Sturm sequences for a spin-1 condensate of 16 atoms

Three boson modes hold 16 atoms with n₊ = n₋, and H = Un₀n₊ + δn₊ + g(a₊†a₋†a₀² + h.c.). Enclose the two lowest levels E₀ and E₁ for
  (a) U = −1, δ = −6, g = 3
  (b) U = −2, δ = −1, g = 1
  (c) U = 3, δ = −1, g = 1
  (d) U = −2, δ = 4, g = 1

Bounds are rounded outwards (lower ones down, upper ones up), and square roots are rounded up. Percentages come from the rounded numbers as printed, and are rounded up.

(a) In the states with n₊ = k, for k = 0 to 8, H is tridiagonal, and the squared element from k to k + 1 is cₖ = g²(k + 1)²(16 − 2k)(15 − 2k). The diagonal is d = (0, −20, −36, −48, −56, −60, −60, −56, −48), and c = (2160, 6552, 10692, 12960, 12600, 9720, 5292, 1152). With √c ≤ (46.5, 81, 103.5, 113.9, 112.3, 98.6, 72.8, 34), Gershgorin gives E₀ ≥ −282.2. Gaussian elimination writes H − E as a sum of squares, weighted by the pivots q₀ = d₀ − E and qₖ₊₁ = dₖ₊₁ − E − cₖ/qₖ. By Sylvester's law of inertia, as many are negative as there are levels below E. They are exact fractions, shown rounded:
E | pivots (rounded) | levels below E
−248 | 248.00, 219.29, 182.12, 141.29, 100.28, 62.35, 32.09, 27.11, 157.51 | 0
−247 | 247.00, 218.26, 180.98, 139.92, 98.38, 58.92, 22.03, −49.18, 222.42 | 1
−178 | 178.00, 145.87, 97.08, 19.87, −530.37, 141.76, 49.43, 14.94, 52.91 | 1
−177 | 177.00, 144.80, 95.75, 17.33, −626.64, 137.11, 46.11, 6.22, −56.13 | 2
So −248 < E₀ < −247 and −178 < E₁ < −177. E₁ − E₀ is 70 to within 1.5%.

(b) The diagonal is d = (0, −29, −50, −63, −68, −65, −54, −35, −8), and c = (240, 728, 1188, 1440, 1400, 1080, 588, 128). With √c ≤ (15.5, 27, 34.5, 38, 37.5, 32.9, 24.3, 11.4), Gershgorin gives E₀ ≥ −143.5.
E | pivots (rounded) | levels below E
−128 | 128.00, 97.13, 70.50, 48.15, 30.09, 16.48, 8.46, 23.49, 114.55 | 0
−127 | 127.00, 96.11, 69.43, 46.89, 28.29, 12.51, −13.33, 136.11, 118.06 | 1
−97 | 97.00, 65.53, 35.89, 0.90, −1573.25, 32.89, 10.16, 4.14, 58.11 | 1
−96 | 96.00, 64.50, 34.71, −1.22, 1205.13, 29.84, 5.80, −40.29, 91.18 | 2
So −128 < E₀ < −127 and −97 < E₁ < −96. E₁ − E₀ is 31 to within 3.3%.

(c) The diagonal is d = (0, 41, 70, 87, 92, 85, 66, 35, −8), and c = (240, 728, 1188, 1440, 1400, 1080, 588, 128). With √c ≤ (15.5, 27, 34.5, 38, 37.5, 32.9, 24.3, 11.4), Gershgorin gives E₀ ≥ −19.4.
E | pivots (rounded) | levels below E
−11.5 | 11.50, 31.63, 58.48, 78.19, 85.08, 80.05, 64.01, 37.31, 0.07 | 0
−11.4 | 11.40, 31.35, 58.18, 77.98, 84.93, 79.92, 63.89, 37.20, −0.04 | 1
−6.8 | 6.80, 12.51, 18.59, 29.89, 50.62, 64.14, 55.96, 31.29, −5.29 | 1
−6.7 | 6.70, 11.88, 15.42, 16.64, 12.14, −23.57, 118.51, 36.74, −4.78 | 2
So −11.5 < E₀ < −11.4 and −6.8 < E₁ < −6.7. E₁ − E₀ is 4.7 to within 2.2%.

(d) The diagonal is d = (0, −24, −40, −48, −48, −40, −24, 0, 32), and c = (240, 728, 1188, 1440, 1400, 1080, 588, 128). With √c ≤ (15.5, 27, 34.5, 38, 37.5, 32.9, 24.3, 11.4), Gershgorin gives E₀ ≥ −123.5.
E | pivots (rounded) | levels below E
−109 | 109.00, 82.80, 60.21, 41.27, 26.11, 15.37, 14.75, 69.13, 139.15 | 0
−108 | 108.00, 81.78, 59.10, 39.90, 23.91, 9.44, −30.39, 127.35, 138.99 | 1
−78 | 78.00, 50.92, 23.70, −20.12, 101.58, 24.22, 9.40, 15.47, 101.73 | 1
−77 | 77.00, 49.88, 22.41, −24.02, 88.95, 21.26, 2.20, −190.22, 109.67 | 2
So −109 < E₀ < −108 and −78 < E₁ < −77. E₁ − E₀ is 31 to within 3.3%.